A one-dimensional cluster ABCD with contact forces

The real line holds one particle A of mass 1, one particle B of mass 1, one particle C of mass 2 and one particle D of mass 1. H = Σpᵢ²/2mᵢ + Σgᵢⱼδ(xᵢ − xⱼ) over six pairs (ħ = 1), where g(AB) = −1, g(AC) = 0, g(AD) = −1, g(BC) = −3, g(BD) = −3 and g(CD) = −1. Is ABCD stable, and where is the bottom E of its spectrum?

Decimal bounds, including those on the margin of stability, are rounded outwards (lower ones down, upper ones up). Percentages come from the printed bounds.

A pair of reduced mass μ has the cusp exp(−κ|x|), with κ = −μg: κ(AB) = 1 × 1/2 = 1/2, κ(AC) = 0 × 2/3 = 0, κ(AD) = 1 × 1/2 = 1/2, κ(BC) = 3 × 2/3 = 2, κ(BD) = 3 × 1/2 = 3/2 and κ(CD) = 1 × 2/3 = 2/3. So AB is bound at −½ × 1/2 × 1 = −1/4, AD is bound at −½ × 1/2 × 1 = −1/4, BC is bound at −½ × 2 × 3 = −3, BD is bound at −½ × 3/2 × 3 = −9/4 and CD is bound at −½ × 2/3 × 1 = −1/3.

Hall–Post: the internal kinetic energy is the sum of the pairs' relative ones with weights (mᵢ + mⱼ)/5, and each weight divides that pair's energy. That gives E ≥ −(1/4)/(2/5) − (1/4)/(2/5) − 3/(3/5) − (9/4)/(2/5) − (1/3)/(3/5) = −895/72 ≥ −12.4306.

Barta: E is at least the least Hψ/ψ of any positive ψ. The product ψ of the six cusps cancels every δ, and decays in each gap at the rate a = Σκ of the pairs spanning it. With vᵢ = −∂ᵢ ln ψ/mᵢ, the twelve orderings up to reflection have
ordering | a | v | Hψ/ψ = −Σ½mv² | probability
ABCD | 1, 4, 8/3 | −1, −3, 2/3, 8/3 | −9 | 16/135
ABDC | 1, 4, 8/3 | −1, −3, 4/3, 4/3 | −23/3 | 16/135
ACBD | 1, 11/3, 8/3 | −1, −4/3, 1, 8/3 | −19/3 | 64/495
ACDB | 1, 11/3, 4 | −1, −4/3, −1/3, 4 | −31/3 | 128/1485
ADBC | 1, 8/3, 8/3 | −1, −5/3, 0, 4/3 | −11/3 | 8/45
ADCB | 1, 8/3, 4 | −1, −5/3, −2/3, 4 | −31/3 | 16/135
BACD | 4, 4, 8/3 | −4, 0, 2/3, 8/3 | −12 | 4/135
BADC | 4, 4, 8/3 | −4, 0, 4/3, 4/3 | −32/3 | 4/135
BCAD | 4, 8/3, 8/3 | −4, 2/3, 0, 8/3 | −12 | 2/45
BDAC | 4, 11/3, 8/3 | −4, 1/3, 1, 4/3 | −31/3 | 16/495
CABD | 8/3, 11/3, 8/3 | −4/3, −1, 1, 8/3 | −19/3 | 8/165
CBAD | 8/3, 8/3, 8/3 | −4/3, 0, 0, 8/3 | −16/3 | 1/15
The least value, in BACD and BCAD, proves E ≥ −12. The probabilities go as 1/Πa, and averaging gives E ≤ −1048/135 ≤ −7.7629.

The v need not be a gradient. Squaring ∂ᵢ + mᵢvᵢ proves E ≥ −max Σ½mv² whenever the separation speeds of two neighbours, before and after their exchange, add up to at least −2g: 2 for AB, 0 for AC, 2 for AD, 6 for BC, 6 for BD and 2 for CD. The optimum rounds to this, with v reversed and negated in mirror images.
ordering | v | Σ½mv²
ABCD | −1.32, −2.72, 0.82, 2.39 | 8.09885
ABDC | −1.51, −2.79, 1.14, 1.57 | 8.1468
ACBD | −1.17, −1.47, 0.99, 3.1 | 8.1404
ACDB | −0.97, −1.12, −0.33, 3.56 | 8.1161
ADBC | −1.69, −2.24, −0.17, 2.04 | 8.1129
ADCB | −1.28, −1.53, −0.32, 3.47 | 8.1125
BACD | −3.31, 0.09, 0.51, 2.18 | 8.1184
BADC | −3.44, −0.16, 0.98, 1.31 | 8.1259
BCAD | −3.25, 0.46, 0.04, 2.29 | 8.1157
BDAC | −3.53, 0.16, 1.02, 1.17 | 8.13235
CABD | −1.44, −1.14, 0.85, 3.16 | 8.07745
CBAD | −1.89, 0.4, 0.41, 2.96 | 8.11695
In ABCD, for instance, AB has −1.4 + 3.4 = 2 with BACD, BC has 3.54 + 2.46 = 6 with ACBD and CD has 1.57 + 0.43 = 2 with ABDC. Hence E ≥ −8.1468.

For an upper bound, let the rate in a gap depend freely on the two groups that it separates: a = 1.3 for A–BCD, 3.7 for B–ACD, 3.2 for C–ABD, 2.7 for D–ABC, 4.1 for AB–CD, 3.8 for AC–BD and 3 for AD–BC.
ordering | probability, rounded to sum to 1 | v | Σ½mv² | contacts Σga
ABCD | 0.1205 | −1.3, −2.8, 0.7, 2.7 | 8.900 | −1.3 − 12.3 − 2.7 = −16.3
ABDC | 0.1016 | −1.3, −2.8, 0.9, 1.6 | 7.730 | −1.3 − 12.3 − 3.2 = −16.8
ACBD | 0.1300 | −1.3, −1.25, 1.1, 2.7 | 6.658 | −11.4 − 8.1 = −19.5
ACDB | 0.0948 | −1.3, −1.25, 0.1, 3.7 | 9.258 | −3.8 − 11.1 = −14.9
ADBC | 0.1389 | −1.3, −1.7, −0.2, 1.6 | 4.870 | −1.3 − 9 − 9.6 = −19.9
ADCB | 0.1201 | −1.3, −1.7, −0.35, 3.7 | 9.258 | −1.3 − 3 − 11.1 = −15.4
BACD | 0.0423 | −3.7, −0.4, 0.7, 2.7 | 11.06 | −3.7 − 2.7 = −6.4
BADC | 0.0357 | −3.7, −0.4, 0.9, 1.6 | 9.890 | −3.7 − 4.1 − 3.2 = −11
BCAD | 0.0579 | −3.7, 0.35, 0.3, 2.7 | 10.66 | −11.1 − 2.7 = −13.8
BDAC | 0.0385 | −3.7, −0.1, 0.6, 1.6 | 9.590 | −11.1 − 3.8 = −14.9
CABD | 0.0528 | −1.6, −0.6, 1.1, 2.7 | 6.990 | −3.8 − 8.1 = −11.9
CBAD | 0.0669 | −1.6, 0.2, 0.3, 2.7 | 6.270 | −9.6 − 3 − 2.7 = −15.3
The unrounded entries give E ≤ −7.9348, and sums of 3, 8 and 24 such functions give −7.9463, −7.9821 and −8.0001 (0.91 s).

Against E ≤ −8.0001, relative gaps are 55% for Hall–Post, 50% for Barta and 1.5% for the unrounded v, whose bound is −8.1185 (30 ms). Uncertified, the optimum's multipliers (and the trial state) give probability 0.124 (0.131) to ACBD, 0.105 (0.127) to ADBC and 0.126 (0.123) to ABCD, the trial state's three likeliest orderings, while ⟨δ⟩ is 1.02 (0.98) for AB, 0.82 (0.89) for AC, 0.97 (0.96) for AD, 2.33 (2.29) for BC, 1.91 (1.87) for BD and 1.52 (1.59) for CD.

The same bound on the fragments gives thresholds of at least −6.9791 for A + BCD, at least −3.3569 for D + ABC, −13/4 for AD + BC, at least −3.2198 for C + ABD, −9/4 for AC + BD, at least −0.6413 for B + ACD and −7/12 for AB + CD. So ABCD is stable, by at least 1.0210, or about 13% of |E|.